Free energy of a spin-1/2 Heisenberg cluster on a bipyramid over an 8-gon

Quantum spins a, b, c, d, e, f, g, h, i, j of size 1/2 have H = ΣJ S·S′ = a·b + a·c + a·d + a·e + a·f + a·g + a·h + a·i + b·c + b·i + b·j + c·d + c·j + d·e + d·j + e·f + e·j + f·g + f·j + g·h + g·j + h·i + h·j + i·j. With ħ and Boltzmann's constant 1, bound F = −T ln Z at T = 1.

Bounds are rounded outwards (lower ones down, upper ones up), and the gaps between them come from the printed numbers.

There are 2¹⁰ = 1024 states. With X = S(S + 1) = 3/4, the means mₙ of Hⁿ over them are m₁ = 0, m₂ = ΣJ²XX′/3 = (24×(3/4)²)/3 = 9/2 and, with 16 triangles, m₃ = (2/3)ΣΠ(JX) − ΣJ³XX′/6 = (2/3)(16×27/64) − (27/2)/6 = 9/4. Exact integer traces give the next ones as 933/16, 1485/16, 73785/64, 423003/128.

Adding angular momenta, b·(a + c + i + j) ≥ −3/2, a·(c + f + h + i) ≥ −3/2, (a·d + a·e + d·e) ≥ −3/4, g·(a + f + h + j) ≥ −3/2, (c·d + c·j + d·j) ≥ −3/4, (e·f + e·j + f·j) ≥ −3/4 and (h·i + h·j + i·j) ≥ −3/4, so H ≥ −15/2. Parallel spins give the ceiling 6.

Z/1024 is the mean over the spectrum of φ(x) = exp(−x), whose derivatives alternate in sign. A Gauss, Radau or Lobatto rule replaces the spectrum by a few weighted nodes with the same first K moments. It fixes none, one or both of those two ends as nodes, and the others are the roots of an orthogonal polynomial. By Hermite's remainder it overestimates Z if it has a node at −15/2, and otherwise underestimates it.
K = 2: Radau gives (2/27) φ(−15/2) + (25/27) φ(3/5) ≈ 133.9 + 0.5, so F ≥ −11.833.
   Radau gives (8/9) φ(−3/4) + (1/9) φ(6) ≈ 1.882 + 0.0003, so F ≤ −7.563.
K = 3: Lobatto gives (38/1179) φ(−15/2) + 0.8944 φ(−2/9) + (37/504) φ(6) ≈ 58.27 + 1.12 + 0.0002, so F ≥ −11.016.
   Gauss, from the roots of 2x² − x − 9, gives 0.55852 φ((1 − √73)/4) + 0.4415 φ((1 + √73)/4) ≈ 3.6823 + 0.0406, so F ≤ −8.245.
K = 4: Radau, from the roots of 888x² − 1429x − 3405, gives 0.0103209 φ(−15/2) + 0.66463 φ(−1.3124) + 0.3250 φ(2.922) ≈ 18.6606 + 2.4692 + 0.0175, so F ≥ −9.983.
   Radau, from the roots of 456x² + 560x − 1461, gives 0.37802 φ(−2.5064) + 0.5897 φ(1.278) + (197/6105) φ(6) ≈ 4.635 + 0.164 + 8×10⁻⁵, so F ≤ −8.499.
K = 5: Lobatto, from the roots of 159912x² + 54996x − 543769, gives 0.0041256 φ(−15/2) + 0.47337 φ(−2.024) + 0.49677 φ(1.680) + 0.025739 φ(6) ≈ 7.46 + 3.58 + 0.09 + 6×10⁻⁵, so F ≥ −9.342.
   Gauss, from the roots of 4728x³ − 6852x² − 57841x + 20196, gives 0.2432 φ(−3.039) + 0.6301 φ(0.3387) + 0.1267 φ(4.149) ≈ 5.079 + 0.449 + 0.002, so F ≤ −8.641.
K = 6: Radau, from the roots of x³ − 2.6097x² − 10.366x + 8.7212, gives 0.001602 φ(−15/2) + 0.3212 φ(−2.619) + 0.5836 φ(0.7421) + 0.09364 φ(4.487) ≈ 2.896 + 4.408 + 0.278 + 0.001, so F ≥ −8.958.
   Radau, from the roots of x³ + 1.1142x² − 9.0856x − 3.9416, gives 0.16168 φ(−3.4288) + 0.5683 φ(−0.4203) + 0.2532 φ(2.735) + 0.01681 φ(6) ≈ 4.986 + 0.865 + 0.016 + 4×10⁻⁵, so F ≤ −8.700.

Twenty traces took 0.8 s. Gaps are relative to −T ln 1024 − F, which is 1.80 at the last row's midpoint, and some odd K are skipped.
K | F ≥ | F ≤ | gap
6 | −8.958 | −8.700 | 14%
7 | −8.794 | −8.720 | 4.1%
8 | −8.753 | −8.729 | 1.3%
9 | −8.7363 | −8.7317 | 0.26%
10 | −8.7338 | −8.7325 | 0.072%
12 | −8.732771 | −8.732716 | 0.0031%
14 | −8.7327261 | −8.7327243 | 0.00010%
For the lower bound at K = 6, the bond-by-bond floor −18 gives −13.243, and the floor −5.13 from a certified diagonalization gives −8.795.

The susceptibility has χT = tr M²e^(−H/T)/Z, with M = ΣSᶻ. The same rules bound that trace, on the spectrum weighted by M², and it is divided by the opposite bound on Z. The mean of M² over all states is ΣX/3 = 5/2, that of M²H is (2/9)ΣJXX′ = 3, and higher powers of H give 65/4, 411/8, 9357/32, 41321/32. With K = 12:
T | F ≥ | F ≤ | χT ≥ | χT ≤
4 | −28.264 | −28.263 | 1.891 | 1.892
2 | −14.884 | −14.883 | 1.503 | 1.504
1 | −8.733 | −8.732 | 1.101 | 1.102
1/2 | −6.25 | −6.21 | 0.72 | 0.83
1/4 | −6.30 | −5.29 | 0.007 | no useful bound